Delsarte–Yudin bounds for 140 particles on the sphere S⁵ with the Yukawa repulsion exp(−3r)/r

N = 140 classical particles lie on the unit sphere in ℝ⁶, and r is the chord between two. The energy E sums exp(−3r)/r over all 9730 pairs, and E₀ is its minimum.

Bounds are rounded outwards (lower ones down, upper ones up). Gaps come from the printed bounds, and shares of the gap are rounded so that they add up.

Write exp(−3r)/r as f(t), with t = x·y = 1 − r²/2. The zonal polynomials of S⁵ are P₁ = t, P₂ = (6t² − 1)/5, P₃ = (8t³ − 3t)/5, P₄ = (80t⁴ − 48t² + 3)/35, P₅ = (24t⁵ − 20t³ + 3t)/7, P₆ = (112t⁶ − 120t⁴ + 30t² − 1)/21, P₇ = (128t⁷ − 168t⁵ + 60t³ − 5t)/15, … By the addition theorem, each structure factor S_k = 1 + (1/70) Σ_pairs P_k(t) is a sum of squares. For h = Σ c_k P_k,
E = 9800 c₀ − 70 h(1) + Σ_pairs (f − h) + 70 Σ_(k≥1) c_k S_k,
so E₀ ≥ 9800 c₀ − 70 h(1) if h ≤ f and c₁, c₂, … ≥ 0.

Where should h touch f? The uniform moments are ⟨t^j⟩ = 0, 1/6, 0, 1/16, 0, 1/32, 0, 7/384, … If S₁ to S_m vanished, a particle's 139 partners would have Σ t^j = 140⟨t^j⟩ − 1 = −1, 67/3, −1, 31/4, −1, 27/8, −1, 149/96, … up to j = m. Rule m, the Gauss or Radau quadrature for these sums, puts w partners at each root t of a polynomial. As f's derivatives are nonnegative, its Hermite interpolant there is an h ≤ f. Each has c_k ≥ 0, and proves E₀ ≥ 70 Σ w f. The last column is the rule's own 1 + Σ w P_(m+1)(t), which no real configuration can make negative. All entries are calculated from the unrounded t and w.
m | polynomial | t (w) | f(t) | lower bound | S_(m+1)
1 | 139t + 1 | −0.007 (139) | 0.009971 | 97 | −27
2 | (t + 1)(207t − 32) | −1 (19.48), 0.155 (119.52) | 0.001239, 0.01555 | 131.8 | −29
3 | 399t² + 15t − 64 | −0.420 (67.49), 0.382 (71.51) | 0.003784, 0.03204 | 178.2 | −9.4
4 | (t + 1)(256t² − 49t − 32) | −1 (4.83), −0.271 (79.39), 0.462 (54.78) | 0.001239, 0.005255, 0.04291 | 194.1 | −9.6
5 | 904t³ + 120t² − 309t − 15 | −0.632 (27.85), −0.048 (74.3), 0.547 (36.85) | 0.002450, 0.008976, 0.06050 | 207.53 | −3.3
6 | (t + 1)(280t³ − 24t² − 84t + 3) | −1 (1.45), −0.525 (37.99), 0.036 (68.31), 0.575 (31.24) | 0.001239, 0.003038, 0.01116, 0.06826 | 210.86 | −1.9
7 | 180t⁴ + 100t³ − 78t² − 30t + 3 | −0.805 (7.28), −0.421 (41), 0.084 (61.85), 0.586 (28.87) | 0.001762, 0.003774, 0.01274, 0.07173 | 211.83 | 2.4
At m = 8, the rule has a root outside (−1, 1). Rule 7 has S₉ = 4.4, S₁₀ = −0.58, S₁₁ = −1.5, S₁₂ = 1.9, S₁₃ = 1.4.

For an explicit h of degree 7, round the nodes to −0.8, −0.8, −0.4, −0.4, 0.1, 0.1, 0.6, 0.6 (doubled where h is tangent). Calculated unrounded and shown to 6 decimals, f's divided differences are
order 0: 0.001777, 0.001777, 0.003947, 0.003947, 0.013316, 0.013316, 0.076405, 0.076405
order 1: 0.003304, 0.005424, 0.008486, 0.018737, 0.037172, 0.126178, 0.351775
order 2: 0.0053, 0.007655, 0.020502, 0.03687, 0.178012, 0.451194
order 3: 0.005888, 0.014274, 0.032738, 0.141142, 0.546365
order 4: 0.009317, 0.020515, 0.108404, 0.405223
order 5: 0.012443, 0.062778, 0.296819
order 6: 0.035953, 0.167172
order 7: 0.093728
h = 0.001777 + 0.003304(t + 0.8) + 0.0053(t + 0.8)² + 0.005888(t + 0.8)²(t + 0.4) + 0.009317(t + 0.8)²(t + 0.4)² + 0.012443(t + 0.8)²(t + 0.4)²(t − 0.1) + 0.035953(t + 0.8)²(t + 0.4)²(t − 0.1)² + 0.093728(t + 0.8)²(t + 0.4)²(t − 0.1)²(t − 0.6)
= 0.010126 + 0.027151t + 0.042841t² + 0.040668t³ + 0.040521t⁴ + 0.118721t⁵ + 0.185918t⁶ + 0.093728t⁷
= 0.025609 + 0.074913 P₁ + 0.114061 P₂ + 0.123864 P₃ + 0.104877 P₄ + 0.070507 P₅ + 0.03486 P₆ + 0.010984 P₇.
Here f − h = (t + 0.8)²(t + 0.4)²(t − 0.1)²(t − 0.6)² f⁽⁸⁾(ξ)/40320 ≥ 0, h(1) = 0.5597 and E₀ ≥ 211.7.

Rule 7 violates S₁₀ ≥ 0. Linear programs go further, with h ≤ f proved in interval arithmetic.
degree | k > 7 held at S_k ≈ 0 | nearest shells t (w) with w ≥ 0.01, uncertified | lower bound | next S_k ≤ −0.002 (k ≤ 24) | seconds
10 | 10 | −0.411 (40.58), 0.087 (61.34), 0.587 (28.78) | 211.86 | S₁₁ = −1.9 | 0.1
11 | 10, 11 | −0.245 (26.58), 0.112 (54.48), 0.589 (28.15) | 212.00 | S₁₂ = −0.0058 | 0.1
12 | 10, 11, 12 | −0.244 (26.55), 0.112 (54.45), 0.589 (28.15) | 212.00 | – | 0.1

The best of 360 numerical descents has, numerically, 36 kinds of site, with t from −1 to 0.721. Its verified energy gives 212.00 ≤ E₀ ≤ 213.06. Random positions average 281.06, so the correlation energy (the amount that the upper bound saves) is 68.00. Relative to the correlation energy, the gap is 171% at degree 1, 120% at 2, 51% at 3, 28% at 4, 8.1% at 5, 3.2% at 6, 1.8% at 7, 1.8% at 10, 1.6% at 11 and 1.6% at 12.

Of the remaining gap of 1.06, Σ (f − h) supplies 60.1% (all shares are uncertified, and from unrounded values). Here the trial's pairs are assigned to the relaxed optimum's nearest shell in t:
r | partners, relaxed | partners, trial | share of gap
0.907 | 28.2 | 29.11 | 48.9%
1.332 | 54.5 | 51.63 | 10.0%
1.577 | 26.6 | 28.8 | 0.7%
1.752 | 26.0 | 28.37 | 0.5%
1.930 | 3.87 | 0.09 | under 0.1%
2.000 | 0.0021 | 1 | under 0.1%
The S_k supply 39.9%, with 2.5% from those that the next table leaves out. Forbidding P_k at degree 12 adds the last column to the relative gap. A 0 means zero within the solvers' tolerance.
k | c_k | relaxed S_k | trial S_k | share of gap | loss
1 | 0.0742 | 0 | 0 | 0% | 261%
2 | 0.112 | 0 | 0.00013 | 0.1% | 151%
5 | 0.0656 | 0 | 0 | 0% | 22%
6 | 0.0316 | 0 | 0.049 | 10.3% | 5.4%
7 | 0.00890 | 0 | 0 | 0% | 0.93%
8 | 0 | 2.9 | 4.3 | 0% | 0
9 | 0 | 3.1 | 0 | 0% | 0
10 | 0.00191 | 0 | 1.5 | 19.2% | 0.017%
12 | 0.000871 | 0 | 1.3 | 7.8% | 0.00047%

No slack term can exceed the gap, so a ground state has every r ≥ 0.28 (by interval bounds on the last f − h; the trial's least is 0.747) and S₁ ≤ 1.06/(70c₁) ≤ 0.21, or |Σx| ≤ 5.5.